Casimir inequalities for a spin-(½, 5/2, 3/2) Heisenberg strip with three sites and one pentagon per cell

Each cell n ∈ ℤ has spins aₙ, bₙ and cₙ of lengths ½, 5/2 and 3/2 (ħ = 1), and

H = Σₙ [2 (aₙ·bₙ + aₙ·cₙ + cₙ·aₙ₊₁) + 3 bₙ·bₙ₊₁].

Bound the ground-state energy per cell, e, in exact rationals by adding angular momenta.

Bounds and percentage ranges are rounded outwards (lower ends down, upper ends up), but a fraction's decimal after ≈ is rounded to the nearest. The gap and percentages come from the printed bounds.

Averaged over n, let x = ⟨aₙ·bₙ⟩, y = ⟨aₙ·cₙ + cₙ·aₙ₊₁⟩/2 and z = ⟨bₙ·bₙ₊₁⟩, so that e = 2x + 4y + 3z. A block here is two groups of spins, with one coupling inside each and one between them. The pairs in a group of total length A add up to [A(A + 1) − Σs(s + 1)]/2, and groups of lengths A ≥ B have a scalar product in [−B(A + 1), AB]. A block's lowest level, averaged over its images under the lattice's symmetries, is a linear inequality on the means, and a linear program combines these.

Single bonds give x ≥ −7/4, y ≥ −5/4 and z ≥ −35/4, so e ≥ −7/2 − 5 − 105/4 = −139/4 = −34.75.

Blocks of three spins:
- a₁·(b₁ + c₁) ≥ −½×(4 + 1), so x + y ≥ −5/2 (the last optimum had −3).
- a₂·(c₁ + c₂) ≥ −½×(3 + 1), so y ≥ −1 (was −5/4).
- b₂·(b₁ + b₃) ≥ −5/2×(5 + 1), so z ≥ −15/2 (was −35/4).
Then e = 2(x + y) + 2y + 3z ≥ −5 − 2 − 45/2 = −59/2 = −29.5. An optimal point is x = −3/2, y = −1, z = −15/2.

Blocks of four spins:
- a₂·(c₁ + b₂ + c₂) ≥ −½×(11/2 + 1), so x + 2y ≥ −13/4 (was −7/2).
- b₂·(b₁ + a₂ + b₃) ≥ −5/2×(11/2 + 1), so x + 2z ≥ −65/4 (was −33/2).
Then e = (1/2)(x + 2y) + (3/2)(x + 2z) + 3y ≥ −13/8 − 195/8 − 3 = −29. An optimal point is x = −5/4, y = −1, z = −15/2. Such blocks of five or six gain nothing in x, y and z alone.

Bring in the uncoupled p = ⟨bₙ·cₙ + cₙ·bₙ₊₁⟩/2 and q = ⟨cₙ·cₙ₊₁⟩, which must cancel in the end:
- With c₁ + b₂ + c₂ of length ½, 3/2, 5/2, 7/2, 9/2 or 11/2, 9 a₂·(c₁ + b₂ + c₂) + c₁·b₂ + c₁·c₂ + b₂·c₂ is at least −29/2, −35/2, −39/2, −41/2, −41/2 or −39/2, so 9x + 18y + 2p + q ≥ −41/2.
- With b₁ + b₂ of length 0, 1, 2, 3, 4 or 5, −4 c₁·(b₁ + b₂) + 3 b₁·b₂ is at least −105/4, −117/4, −117/4, −105/4, −81/4 or −45/4, so 3z − 8p ≥ −117/4.
- c₁·c₂ ≤ 3/2×3/2, so q ≤ 9/4.
Then e = (2/9)(9x + 18y + 2p + q) + (17/6)z + (1/18)(3z − 8p) − (2/9)q ≥ −41/9 − 85/4 − 13/8 − 1/2 = −2011/72 ≈ −27.9306. An optimal point is x = −103/144, y = −1, z = −15/2, p = 27/32, q = 9/4.

All two-group blocks of up to six among seven consecutive spins (ordered a₁, b₁, c₁, a₂, …), with 13 unknowns, give e ≥ −27.8673 from 13 inequalities, a separate certificate that is not printed. The uncoupled p and q were picked with hindsight, by trying subsets of the means in this program's certificate.

From above, take products of blocks in which two groups at full length are coupled to their least total spin. The projection theorem gives the moments, and a bond between blocks has their product. Periods of 1, 2 and 3 cells were searched.
- Single spins, repeated every two cells: point a₁, a₂, b₂ up and b₁, c₁, c₂ down. Then x = (−5/4 + 5/4)/2 = 0, y = −3/4 and z = −25/4, so e ≤ −87/4 = −21.75.
- Pairs, repeated every two cells: couple c₁ with a₂ to total spin 1, pointing down, so that ⟨c₁·a₂⟩ = −5/4, ⟨cᶻ₁⟩ = −5/4 and ⟨aᶻ₂⟩ = 1/4; point a₁, b₂ up and b₁, c₂ down. Then x = (−5/4 + 5/8)/2 = −5/16, y = (−5/4 − 3/4 − 5/8 − 3/8)/4 = −3/4 and z = −25/4, so e ≤ −179/8 = −22.375.
- Up to five spins, repeated every two cells: couple c₁ + c₂ (spin 3) with a₂ to total spin 5/2, pointing down, so that, for example, ⟨c₁·a₂⟩ = −1, ⟨cᶻ₁⟩ = −10/7 and ⟨aᶻ₂⟩ = 5/14; point a₁, b₂ up and b₁ down. Then x = (−5/4 + 25/28)/2 = −5/28, y = (−2×1 − 2×5/7)/4 = −6/7 and z = −25/4, so e ≤ −631/28 ≈ −22.5357.

Numerically, weighted clusters of 7 spins certify e ≥ −27.709 (0.2 s for the best cluster tried), and a matrix-product state of bond dimension 32 certifies e ≤ −26.160 (2 s). The gap between the rational bounds −27.8673 (from all two-group blocks) and −631/28 is 5.33, about 20% of |e| ≈ 26.160. By the numerical bounds, the rational lower bound's own error is 2 to 33% of that gap.

The matrix-product state has x = −0.699, y = −0.840, z = −7.134, p = 0.093 and q = 2.098 (uncertified). Its excess over −2011/72, which includes its own error, is the sum of each inequality's slack times its multiplier:

inequality | slack | multiplier | product
9x + 18y + 2p + q ≥ −41/2 | 1.373 | 2/9 | 0.305
z ≥ −15/2 | 0.366 | 17/6 | 1.037
3z − 8p ≥ −117/4 | 7.104 | 1/18 | 0.395
q ≤ 9/4 | 0.152 | 2/9 | 0.034

These products, from the rounded means, add up to 1.771.